How a potential on C5 polarizes the rest of 3,4-dimethylenethiophene

3,4-Dimethylenethiophene, C₆H₆S, is the planar ring S–CH–C(CH₂)–C(CH₂)–CH, numbered 1 to 5 in that order, with C6 on C3 and C7 on C4. The ring atoms lie on a circle in the yz plane, with z pointing from its centre to S1 and numbers increasing from +z towards +y, and outside bonds are radial (120° angles within substituents). Its bonds, and their symmetric copies, are S1–C2 = 1.67, C2–C3 = 1.45, C3–C4 = 1.51, C3–C6 = 1.36 and C–H = 1.09 Å. Ĥ is the Coulomb Hamiltonian of 8 π electrons (50 more are frozen) in 7 orbitals: π₁² π₂² π₃² π₄² of Hartree–Fock (RHF) in cc-pVDZ, and the 3 virtual π combinations closest to the STO-3G space. Its rounded integrals define a finite-basis problem, not the continuum one. Energies are in Eh, with totals counted from E(RHF) = −628.102 Eh. The Fock levels are π₁ −0.535 (33% on S1), π₂ −0.398 (34% on S1), π₃ −0.378 (19% each on C2 and C5), π₄ −0.224 (26% each on C2 and C5), π₅ 0.105 (26% on S1), π₆ 0.278 (17% each on C3 and C4) and π₇ 0.411 (32% each on C3 and C4). Percentages are uncertified weights of orbitals on atoms and, below, of vectors in excitations i → a of the RHF determinant (only the largest are listed).

ψ is the lowest of 254 ¹A₁ states (in C₂v), with energy E₀. Let O_b be the number of π electrons on atom b, in Löwdin-orthogonalized projections of the valence STO-3G functions. Adding −εO_a to Ĥ, where a is C5, changes ⟨O_b⟩ by εR_b to first order. Bound R_b, first when b is C6. Bounds are rounded outwards. Widths are taken from the printed bounds; other table entries, intermediate steps and diagnostics use unrounded values.

As an exception, the self-response's ratio to the uncoupled one comes from the printed numbers. Its range is rounded outwards.

R_b = 2⟨f|K⁻¹|g⟩, where K = Ĥ − E₀, and f and g are the parts of O_aψ and O_bψ orthogonal to ψ. An untimed diagonalization, then verified, supplies ψ and the gap in K ⪰ Δ for each symmetry in which f has a part:
symmetry | states | lowest state | Δ | f consists of | ‖f‖ | ‖g‖ | ⟨f, g⟩
¹A₁ | 253 | 36% π₄² → π₅² | 0.211 | 31% π₁ → π₅ and 27% π₁ → π₆ | 0.3576 | 0.3634 | −0.0064
¹B₂ | 236 | 82% π₄ → π₅ | 0.215 | 23% π₄ → π₆ and 20% π₄ → π₅ | 0.4368 | 0.4081 | 0.0004

For any x and y, with residuals r = f − Kx and s = g − Ky, J = ⟨f, y⟩ + ⟨x, s⟩ is off by ⟨r|K⁻¹|s⟩. As ‖2K⁻¹ − 1/Δ‖ ≤ 1/Δ, R_b lies in 2J + (⟨r, s⟩ ± ‖r‖‖s‖)/Δ, summed over symmetries (Barnsley–Robinson). With x = y = 0 this is (−0.006422 ± 0.3576×0.3634)/0.211 + (0.0003836 ± 0.4368×0.4081)/0.215 ≈ [−1.48, 1.42]. Taking x = f/ω, with f's mean excitation energy ω = 0.471 and 0.373, and y likewise, gives −0.0461 + (0.003291 ± 0.09495×0.06912)/0.211 + (−0.009643 ± 0.1511×0.1287)/0.215 ≈ [−0.20, 0.05]. Later rows make J stationary in larger spaces: the span of O_cψ over all atoms c, or excitations of the determinant. Widths are relative to the uncertified R_b = −0.0950.
x and y | dimension | ms | 2J | centre shift | ± | R_b | relative width | R_a
x = y = 0 | 0 | 2 | 0 | −0.029 | 1.445 | [−1.48, 1.42] | 3050% | [0.00, 2.99]
x ∝ f, y ∝ g | 2 | 2 | −0.046 | −0.029 | 0.122 | [−0.20, 0.05] | 263% | [1.56, 1.87]
span of all O_cψ | 6 | 3 | −0.076 | −0.012 | 0.07 | [−0.16, −0.01] | 158% | [1.60, 1.86]
singles | 12 | 3 | −0.056 | −0.048 | 0.821 | [−0.93, 0.72] | 1740% | [1.14, 3.08]
up to doubles | 90 | 3 | −0.076 | −0.035 | 0.658 | [−0.77, 0.55] | 1390% | [1.38, 2.90]
up to triples | 254 | 4 | −0.094 | −0.006 | 0.09 | [−0.19, 0.00] | 200% | [1.68, 2.01]
up to quadruples | 419 | 5 | −0.0955 | 0.0014 | 0.0279 | [−0.122, −0.066] | 59% | [1.731, 1.801]
up to quintuples | 479 | 6 | −0.09508 | 0.00019 | 0.00101 | [−0.0960, −0.0938] | 2.3% | [1.7382, 1.7462]

The 6 vectors made from the correlated ψ give an interval 8.8 times narrower than the 90 excitations of the determinant.

For all atoms, beside the uncertified sum over uncoupled RHF orbitals:
b | bonds from C5 | ⟨f, g⟩ | uncoupled | x ∝ f, y ∝ g | span of all O_cψ | up to quintuples | first of all the trial spaces to fix the sign
C5 | 0 | 0.3187 | 1.790 | [1.56, 1.87] | [1.60, 1.86] | [1.7382, 1.7462] | x ∝ f, y ∝ g
S1 | 1 | −0.1592 | −0.593 | [−0.94, −0.75] | [−0.94, −0.78] | [−0.8667, −0.8596] | x ∝ f, y ∝ g
C4 | 1 | −0.0852 | −0.182 | [−0.37, −0.19] | [−0.35, −0.21] | [−0.2712, −0.2693] | x ∝ f, y ∝ g
C2 | 2 | −0.0629 | −0.909 | [−0.70, −0.39] | [−0.68, −0.42] | [−0.5622, −0.5543] | x ∝ f, y ∝ g
C3 | 2 | 0.0015 | −0.002 | [−0.08, 0.10] | [−0.06, 0.08] | [−0.0005, 0.0014] | never
C7 | 2 | −0.0068 | 0.090 | [−0.11, 0.14] | [−0.04, 0.11] | [0.0429, 0.0450] | up to quadruples
C6 | 3 | −0.0060 | −0.195 | [−0.20, 0.05] | [−0.16, −0.01] | [−0.0960, −0.0938] | span of all O_cψ

Alternation of the sign with the number of bonds provably fails at C2. By the best bounds on R_a, the self-response is 0.97 to 0.98 times the uncoupled one.